Handy–Bessis bounds for the potential −4/r + 0.1r (five dimensions, ℓ = 1)

A particle in five dimensions has H = p² + V(r), with V = −4/r + 0.1r and ħ = 2m = 1. Its angular momentum is ℓ = 1. Bound the lowest level of this sector, E₀.

Bounds, including derived ones, are rounded outwards (lower ones down, upper ones up). Widths and widening factors come from the printed numbers.

The reduced radial function u obeys −u″ + Uu = Eu, with U = 6r⁻² − 4r⁻¹ + 0.1r, and vanishes at the origin like r³. The lowest state has no node, so μₜ = ∫rᵗ Gu dr, with G = r³, are the moments of a positive measure. For a test function Gh, (H − E)Gh = GR with
  R = −h″ − 6r⁻¹h′ + (0.1r − 4r⁻¹ − E)h.
At E = E₀, ∫GRu dr = 0. Taking h = rᵗ gives
  0.1μₜ₊₁ − Eμₜ − 4μₜ₋₁ − t(t + 5)μₜ₋₂ = 0
With μ₀ = 1, in terms of E and μ₁,
  μ₋₁ = −0.25E + 0.025μ₁
  μ₂ = 40 − 15E + 1.5μ₁ + 10Eμ₁
  μ₃ = 140 + 400E − 150E² + 40μ₁ + 15Eμ₁ + 100E²μ₁
  μ₄ = 1600 + 800E + 4000E² − 1500E³ + 300μ₁ + 800Eμ₁ + 150E²μ₁ + 1000E³μ₁
  μ₅ = 20000 + 26600E + 2000E² + 40000E³ − 15000E⁴ + 2140μ₁ + 7200Eμ₁ + 12000E²μ₁ + 1500E³μ₁ + 10000E⁴μ₁

Their Hankel matrix must be positive, also when weighted by r⁻¹. For instance,
  μ₂ − μ₁² = 40 − 15E + 1.5μ₁ + 10Eμ₁ − μ₁² ≥ 0
  μ₁μ₃ − μ₂² = −1600 + 1200E − 225E² + 20μ₁ − 355Eμ₁ + 150E²μ₁ + 37.75μ₁² − 15Eμ₁² ≥ 0
Where that fails, some h has R > 0, which the integral above forbids at E₀. At E = 0.16,
  h = r⁵ − 50r⁴ + 1000r³ − 10000r² + 50150r − 100900
  h′ = 5r⁴ − 200r³ + 3000r² − 20000r + 50150
  h″ = 20r³ − 600r² + 6000r − 20000
  R = 0.1r⁶ − 5.16r⁵ + 104r⁴ − 1010r³ + 4415r² − 2114r − 44456 + 102700r⁻¹
R is positive for r > 0, with minimum 22 at r ≈ 8.27. Here h changes sign at r ≈ 7.18. Kept only where h < 0, so that hR < 0, the test function is a trial state of energy below E, so E₀ < 0.16.
The table has the best bounds found as more moments are used, each with an exactly checked h. Diagonalization guides the search for E. The interval's width is relative to the first excitation energy in this sector, E₁ − E₀ ≈ 0.495.

moments up to | matrix size | E₀ | width | seconds
r² | 2 | none | — | 0.02
r⁴ | 3 | [−3.30, 0.62] | 7.9 | 0.05
r⁶ | 4 | [−0.72, 0.12] | 1.7 | 0.03
r⁸ | 5 | [−0.10, 0.005] | 0.21 | 0.04
r¹⁰ | 6 | [−0.0086, 0.001] | 0.019 | 0.05
r¹² | 7 | [−0.00717, −0.0045] | 0.0054 | 0.05
r¹⁴ | 8 | [−0.006794, −0.00663] | 3.3×10⁻⁴ | 0.06
r¹⁶ | 9 | [−0.006794, −0.006763] | 6.3×10⁻⁵ | 0.07
r²⁰ | 11 | [−0.00677044, −0.00677019] | 5.1×10⁻⁷ | 0.1
r²⁴ | 13 | [−0.006770352, −0.006770347] | 1.0×10⁻⁸ | 0.1

With moments up to r¹⁰: leaving out the matrix weighted by r⁻¹ widens the interval to [−0.037, 0.001], by a factor of 4.0. Any positive factor may multiply both the measure and the test function, which changes the recursion. With moments up to r¹⁰, and factors scaled to the diagonalized state's size:

factor | E₀ | width
exp(−0.4r) | [−0.00704, −0.006726] | 6.3×10⁻⁴
exp(−r) | [−0.0067714, −0.0067661] | 1.1×10⁻⁵
exp(−2r) | [−0.0083, −0.0057] | 0.0053

With the factor exp(−r),
  R = −h″ + (2 − 6r⁻¹)h′ + (0.1r − 1 + 2r⁻¹ − E)h
  0.1μₜ₊₁ − [1 + E]μₜ + 2(t + 1)μₜ₋₁ − t(t + 5)μₜ₋₂ = 0
At E = −0.0071,
  h = r⁵ − 11.6r⁴ − 60r³ + 430r² + 5620r + 17020
  h′ = 5r⁴ − 46.4r³ − 180r² + 860r + 5620
  h″ = 20r³ − 139.2r² − 360r + 860
  R = 0.1r⁶ − 2.1529r⁵ + 17.51764r⁴ − 63.426r³ + 72.653r² + 141.902r − 439.158 + 320r⁻¹
R is positive for r > 0, with minimum 0.98 at r ≈ 3.79. As h > 0 too, the local energy E + R/h exceeds E, and E₀ > −0.0071 (Barta).
At E = −0.003,
  h = r³ − 4r² − 60r − 164
  h′ = 3r² − 8r − 60
  h″ = 6r − 8
  R = 0.1r⁴ − 1.397r³ + 5.988r² − 4.58r − 20.492 + 32r⁻¹
R is positive for r > 0, with minimum 0.35 at r ≈ 2.40. Here h changes sign at r ≈ 10.9, so E₀ < −0.003.

moments up to | E₀ with this factor | width | seconds
r² | ≥ −0.036 | — | 0.02
r⁴ | [−0.034, −0.0042] | 0.060 | 0.03
r⁶ | [−0.00698, −0.0048] | 0.0044 | 0.04
r⁸ | [−0.00687, −0.006754] | 2.3×10⁻⁴ | 0.04
r¹⁰ | [−0.0067714, −0.0067661] | 1.1×10⁻⁵ | 0.05
r¹² | [−0.00677050, −0.00677029] | 4.2×10⁻⁷ | 0.05
r¹⁴ | [−0.006770359, −0.006770346] | 2.6×10⁻⁸ | 0.06

Together, these bounds put E₀ in [−0.006770352, −0.006770347].

Perturbation theory about the Coulomb potential −6/r, whose lowest state is r³ exp(−r), multiplies that state by 1 + h₁ + h₂ + …, with
  h₁ = (40r − 3r²)/120
  h₂ = (1432r² − 228r³ + 9r⁴)/28800
Its partial sums, of the terms as rounded, compare with the best bounds on E₀ as follows.

order | energy term | sum | (sum − nearer bound)/(E₁ − E₀)
0 and 1 | 1/60 ≈ 0.0166667 | 0.0166667 | 0.047
2 | −53/1800 ≈ −0.0294444 | −0.0127777 | −0.012
3 | 511/72000 ≈ 0.0070972 | −0.0056805 | 0.0022
4 | ≈ −0.0011379 | −0.0068184 | −9.7×10⁻⁵
5 | −7/20736000 ≈ −0.0000003 | −0.0068187 | −9.8×10⁻⁵
6 | ≈ 0.0000652 | −0.0067535 | 3.4×10⁻⁵

Let E* be the lowest level for ℓ = 2. With test functions r⁴ exp(−r) h,
  R = −h″ + (2 − 8r⁻¹)h′ + (0.1r − 1 + 4r⁻¹ − E)h
  0.1μₜ₊₁ − [1 + E]μₜ + 2(t + 2)μₜ₋₁ − t(t + 7)μₜ₋₂ = 0
  μ₋₁ = 0.25 + 0.25E − 0.025μ₁
  μ₂ = −40 + 20E + 8μ₁ + 10Eμ₁
  μ₃ = −220 − 200E + 200E² + 180Eμ₁ + 100E²μ₁
At E = 0.392,
  h = r⁵ − 25.3r⁴ + 120r³ + 470r² + 3700r + 7540
  h′ = 5r⁴ − 101.2r³ + 360r² + 940r + 3700
  h″ = 20r³ − 303.6r² + 720r + 940
  R = 0.1r⁶ − 3.922r⁵ + 61.2176r⁴ − 483.64r³ + 2028.96r² − 4236.4r + 3244.32 + 560r⁻¹
R is positive for r > 0, with minimum 1.3 at r ≈ 5.87. Also h > 0, so E* > 0.392.
At E = 0.403,
  h = r³ − 12r² − 25r − 40
  h′ = 3r² − 24r − 25
  h″ = 6r − 24
  R = 0.1r⁴ − 2.603r³ + 24.336r² − 94.925r + 122.12 + 40r⁻¹
R is positive for r > 0, with minimum 0.43 at r ≈ 4.39. Here h changes sign at r ≈ 14.0, so E* < 0.403.
Moments up to r¹⁴ put E* in [0.392587340, 0.39258743], and E* − E₀ in [0.399357687, 0.399357782].